Ground state of a quantum graph with four independent loops and seven Dirichlet ends

The wires are AB, AE, AK, BC, CD, DE, DF, EH, FG, FI, GM, HJ, IL, JK, KL, LM, BO, CO, GO, HO, IO, JO, MO of length 1. On each, the Hamiltonian is −d²/dx². At an end marked O, ψ = 0. At the vertices A to M, ψ is continuous and its outgoing slopes add up to zero. Bound the lowest level λ₁.

Bounds are rounded outwards (lower ones down, upper ones up), and the tabulated energies are rounded up. Gaps come from the printed bounds.

The total length is 23, and every point has two routes to O that share no wire, so rearrangement onto an interval gives λ₁ ≥ π²/529 ≥ 0.0186.

The torsion function w solves −w″ = 1. Its vertex values, named after the vertices, obey Σ(own − neighbour's)/ℓ = Σℓ/2, summed over a vertex's wires, of lengths ℓ:

6A − 2B − 2E − 2K = 3
−2A + 6B − 2C = 3
−2B + 6C − 2D = 3
−2C + 6D − 2E − 2F = 3
−2A − 2D + 6E − 2H = 3
−2D + 6F − 2G − 2I = 3
−2F + 6G − 2M = 3
−2E + 6H − 2J = 3
−2F + 6I − 2L = 3
−2H + 6J − 2K = 3
−2A − 2J + 6K − 2L = 3
−2I − 2K + 6L − 2M = 3
−2G − 2L + 6M = 3

So (A, B, C, D, E, F, G, H, I, J, K, L, M) = (261, 176, 174, 253, 261, 231, 162, 176, 185, 174, 253, 231, 162)/62.

wire | ℓ | w, with x from the first end | maximum | ∫w | ∫w²
AB | 1 | 261/62 − 27x/31 − x²/2 | 4.210 at A | 3.608 | 13.17
AE | 1 | 261/62 + x/2 − x²/2 | 4.335 at x = 1/2 | 4.293 | 18.43
AK | 1 | 261/62 + 23x/62 − x²/2 | 4.278 at x = 23/62 | 4.228 | 17.88
BC | 1 | 88/31 + 29x/62 − x²/2 | 2.948 at x = 29/62 | 2.906 | 8.45
CD | 1 | 87/31 + 55x/31 − x²/2 | 4.081 at D | 3.527 | 12.58
DE | 1 | 253/62 + 39x/62 − x²/2 | 4.278 at x = 39/62 | 4.228 | 17.88
DF | 1 | 253/62 + 9x/62 − x²/2 | 4.091 at x = 9/62 | 3.987 | 15.90
EH | 1 | 261/62 − 27x/31 − x²/2 | 4.210 at E | 3.608 | 13.17
FG | 1 | 231/62 − 19x/31 − x²/2 | 3.726 at F | 3.253 | 10.68
FI | 1 | 231/62 − 15x/62 − x²/2 | 3.726 at F | 3.438 | 11.87
GM | 1 | 81/31 + x/2 − x²/2 | 2.738 at x = 1/2 | 2.696 | 7.27
HJ | 1 | 88/31 + 29x/62 − x²/2 | 2.948 at x = 29/62 | 2.906 | 8.45
IL | 1 | 185/62 + 77x/62 − x²/2 | 3.726 at L | 3.438 | 11.87
JK | 1 | 87/31 + 55x/31 − x²/2 | 4.081 at K | 3.527 | 12.58
KL | 1 | 253/62 + 9x/62 − x²/2 | 4.091 at x = 9/62 | 3.987 | 15.90
LM | 1 | 231/62 − 19x/31 − x²/2 | 3.726 at L | 3.253 | 10.68
BO | 1 | 88/31 − 145x/62 − x²/2 | 88/31 at B | 1.503 | 2.93
CO | 1 | 87/31 − 143x/62 − x²/2 | 87/31 at C | 1.487 | 2.87
GO | 1 | 81/31 − 131x/62 − x²/2 | 81/31 at G | 1.390 | 2.50
HO | 1 | 88/31 − 145x/62 − x²/2 | 88/31 at H | 1.503 | 2.93
IO | 1 | 185/62 − 77x/31 − x²/2 | 2.984 at I | 1.575 | 3.22
JO | 1 | 87/31 − 143x/62 − x²/2 | 87/31 at J | 1.487 | 2.87
MO | 1 | 81/31 − 131x/62 − x²/2 | 81/31 at M | 1.390 | 2.50

For a positive function, the least value of −w″/w is a lower bound (Barta), so λ₁ ≥ 1/max w ≥ 0.2306. As a trial state, w gives λ₁ ≤ ∫w/∫w² ≈ 67.22/226.6, at most 0.2967.

Grounding one more vertex (ψ = 0 there) gives a lowest level of at most λ₂. The new torsion function peaks at 2.965 for A, 3.406 for B, 3.594 for C, 3.205 for D, 2.965 for E, 3.518 for F, 3.945 for G, 3.406 for H, 3.763 for I, 3.594 for J, 3.205 for K, 3.518 for L and 3.945 for M. With A grounded it has B = 14243/13058, C = 11571/6529, D = 17798/6529, E = 51939/26116, F = 76179/26116, G = 56763/26116, H = 45451/26116, I = 15352/6529, J = 11310/6529, K = 51095/26116, L = 68871/26116, M = 13734/6529 and peaks on DF, so Barta gives λ₂ ≥ 0.337.

The energy of w is 67.22/226.6 ≈ 0.2966, and its variance is 23/226.6 − 0.2966² ≈ 0.0135. Temple's bound is 0.2966 − 0.0135/(0.337 − 0.2966), which leaves nothing. Each further step solves −v″ = w and replaces w by v. The table gives its energy and variance, and Temple's bound both with λ₂ ≥ 0.337 and with λ₂ ≥ 0.752, which an exact count of levels proves.

step | upper | variance | lower, with 0.337 | with 0.752 | smaller gap/upper | time so far
1 | 0.29663 | 0.0135 | no bound | 0.2669 | 10% | <1 ms
2 | 0.293301 | 0.000128 | 0.29037 | 0.29302 | 0.096% | 3 ms
3 | 0.293175 | 8.3×10⁻⁶ | 0.292985 | 0.293156 | 0.0065% | 6 ms
4 | 0.29316167 | 1.053×10⁻⁶ | 0.2931376 | 0.2931593 | 0.00081% | 10 ms